The order of the low levels of two electrons on charges 1, 1, 1 and 1/2 (square, R = 2 bohr)

Two electrons move in the continuum around fixed point charges: X(1), X(2), X(3) and X(4) go round a square of side R, where R = 2. In atomic units Ĥ = h₁ + h₂ + 1/r₁₂, with h = −∇²/2 − 1/r_X(1) − 1/r_X(2) − 1/r_X(3) − (1/2)/r_X(4). Energies omit the Coulomb energy among the centres, 2·(1/2)/2 + 2·1/2 + (1/2)/2.828 + 1/2.828 ≈ 2.030. The point group is C2v, with X(1) at (0, 1.41, −0.20), X(2) at (0, 0, 1.21), X(3) at (0, −1.41, −0.20) and X(4) at (0, 0, −1.62). Levels are numbered 1¹A₁, 2¹A₁, … in each sector. How much of their order can be proved?

Bounds are rounded outwards (lower ones down, upper ones up). Gaps come from the printed numbers.

The states of h below −0.293 are counted by the eigenvalues above 1 of its Birman–Schwinger kernel. Expanding that in 1540 Sturmians, with a bound on the rest, shows that eigenvalue number 30 is at most 0.961, so there are only 29: 12×a₁ + 7×b₂ + 7×b₁ + 3×a₂. Gaussian orbitals |i⟩ approximate those, and 5×a₁ + 3×b₂ + a₂ + b₁ more allow for correlation. Bounds on their residuals prove h ≥ Σ eᵢ|i⟩⟨i| − 0.293(1 − P), where P projects on all 39. These are the main ones used below, with their radius about the centre of charge, their mean inverse distance from each kind of centre (which shows where they sit) and their e:

orbital | √⟨r²⟩ | ⟨1/r_X(1)⟩ | ⟨1/r_X(2)⟩ | ⟨1/r_X(4)⟩ | e
1a₁ | 1.55 | 0.68 | 0.83 | 0.52 | −1.8514
1b₂ | 1.99 | 0.80 | 0.49 | 0.46 | −1.3869
2a₁ | 2.05 | 0.51 | 0.82 | 0.60 | −1.2680
1b₁ | 2.49 | 0.43 | 0.46 | 0.40 | −0.9731
3a₁ | 2.7 | 0.52 | 0.44 | 0.56 | −0.8330
4a₁ | 3.5 | 0.36 | 0.38 | 0.35 | −0.7858
2b₂ | 3.3 | 0.38 | 0.39 | 0.35 | −0.6892
1a₂ | 3.5 | 0.35 | 0.32 | 0.30 | −0.6321
5a₁ | 3.6 | 0.32 | 0.35 | 0.33 | −0.6179
3b₂ | 4.4 | 0.33 | 0.26 | 0.27 | −0.6066
6a₁ | 4.6 | 0.26 | 0.33 | 0.30 | −0.5788

Without repulsion a configuration has its bare energy, the sum of its e. A state with an electron outside P is only known to lie above −1.8514 − 0.293 = −2.1444, a ceiling on every bound from these orbitals. Bazley's projection restores part of the repulsion: by Cauchy–Schwarz, 1/r₁₂ is at least the operator that is (Q r₁₂ Q)⁻¹ on a set Q of configurations and 0 elsewhere, so that replacement lowers every level. Here Q holds all 1521 products, and the true Ĥ in the same space gives upper bounds (34 s). Each gap is relative to the level's distance below the one-electron ion at −1.851.

level | leading configuration (uncertified) | its bare energy | lower | upper | gap
1¹A₁ | (1a₁)² 93% | −1.8514 − 1.8514 = −3.7028 | −3.148 | −3.128 | 1.6%
1³B₂ | 1a₁ 1b₂ 98% | −1.8514 − 1.3869 = −3.2383 | −2.849 | −2.842 | 0.71%
1³A₁ | 1a₁ 2a₁ 97% | −1.8514 − 1.2680 = −3.1194 | −2.723 | −2.716 | 0.81%
1¹B₂ | 1a₁ 1b₂ 90% | −1.8514 − 1.3869 = −3.2383 | −2.666 | −2.640 | 3.3%
2¹A₁ | 1a₁ 2a₁ 86% | −1.8514 − 1.2680 = −3.1194 | −2.578 | −2.555 | 3.3%
1³B₁ | 1a₁ 1b₁ 95% | −1.8514 − 0.9731 = −2.8245 | −2.462 | −2.451 | 1.8%
1¹B₁ | 1a₁ 1b₁ 86% | −1.8514 − 0.9731 = −2.8245 | −2.408 | −2.387 | 3.9%
3¹A₁ | 1a₁ 3a₁ 48% | −1.8514 − 0.8330 = −2.6844 | −2.386 | −2.379 | 1.3%
2³A₁ | 1a₁ 4a₁ 81% | −1.8514 − 0.7858 = −2.6372 | −2.347 | −2.342 | 1.0%
3³A₁ | 1a₁ 3a₁ 80% | −1.8514 − 0.8330 = −2.6844 | −2.325 | −2.316 | 1.9%
4¹A₁ | 1a₁ 4a₁ 76% | −1.8514 − 0.7858 = −2.6372 | −2.312 | −2.300 | 2.7%
2¹B₂ | 1a₁ 2b₂ 48% | −1.8514 − 0.6892 = −2.5406 | −2.281 | −2.275 | 1.4%
2³B₂ | 1b₂ 2a₁ 94% | −1.3869 − 1.2680 = −2.6549 | −2.267 | −2.260 | 1.7%
3³B₂ | 1a₁ 2b₂ 86% | −1.8514 − 0.6892 = −2.5406 | −2.232 | −2.225 | 1.9%
5¹A₁ | 1a₁ 5a₁ 33% | −1.8514 − 0.6179 = −2.4693 | −2.219 | −2.199 | 5.7%
4³B₂ | 1a₁ 3b₂ 90% | −1.8514 − 0.6066 = −2.4580 | −2.218 | −2.213 | 1.4%
1¹A₂ | 1a₁ 1a₂ 83% | −1.8514 − 0.6321 = −2.4835 | −2.205 | −2.197 | 2.3%
3¹B₂ | 1a₁ 3b₂ 78% | −1.8514 − 0.6066 = −2.4580 | −2.205 | −2.195 | 2.9%
1³A₂ | 1a₁ 1a₂ 87% | −1.8514 − 0.6321 = −2.4835 | −2.202 | −2.194 | 2.3%
4³A₁ | 1a₁ 6a₁ 67% | −1.8514 − 0.5788 = −2.4302 | −2.196 | −2.191 | 1.5%

The same calculation puts every other level at −2.190 or above, so exactly 10·1 + 10·3 = 40 states lie lower, counting each level's spin and spatial degeneracy. The proved order is 1¹A₁ < 1³B₂ < 1³A₁ < 1¹B₂ < 2¹A₁ < 1³B₁ < 1¹B₁ < 3¹A₁ < 2³A₁ < 3³A₁ < 4¹A₁ < 2¹B₂ < 2³B₂ < 3³B₂ < {5¹A₁, 4³B₂, 1¹A₂, 3¹B₂, 1³A₂, 4³A₁}, with chains of overlapping enclosures in braces. Within braces, 5¹A₁ and 1¹A₂ lie below 4³A₁; 4³B₂ lies below 1¹A₂, 3¹B₂ and 1³A₂. Repulsion puts 1³A₁ below 1¹B₂, although 1a₁ 2a₁ starts 0.1189 above 1a₁ 1b₂.

Separate Temple–Lehmann bounds with correlated Gaussians narrow 1¹A₁ to [−3.1316926, −3.1316764], 1³B₂ to [−2.8431840, −2.8431723], 1³A₁ to [−2.7172738, −2.7172303], 2¹A₁ to [−2.5603, −2.5591], 3¹A₁ to [−2.3829, −2.3802] and 4¹A₁ to [−2.3060, −2.3024].

Where one configuration makes up at least half of both a triplet and a singlet of the same symmetry, the best of these enclosures test Hund's rule. The means are those of the pure configuration in each spin:

configuration | levels | ⟨r₁₂⟩ | ⟨1/r₁₂⟩ | singlet − triplet | lower level
1a₁ 1b₂ | 1³B₂, 1¹B₂ | 2.75, 1.91 | 0.412, 0.692 | [0.1771723, 0.2031840] | triplet
1a₁ 2a₁ | 1³A₁, 2¹A₁ | 2.71, 2.02 | 0.422, 0.664 | [0.1569303, 0.1581738] | triplet
1a₁ 1b₁ | 1³B₁, 1¹B₁ | 2.91, 2.53 | 0.398, 0.505 | [0.043, 0.075] | triplet
1a₁ 4a₁ | 2³A₁, 4¹A₁ | 3.59, 3.49 | 0.324, 0.396 | [0.0360, 0.0446] | triplet
1a₁ 3b₂ | 4³B₂, 3¹B₂ | 4.44, 4.41 | 0.267, 0.297 | [0.008, 0.023] | triplet
1a₁ 1a₂ | 1³A₂, 1¹A₂ | 3.63, 3.60 | 0.322, 0.344 | [−0.011, 0.005] | undecided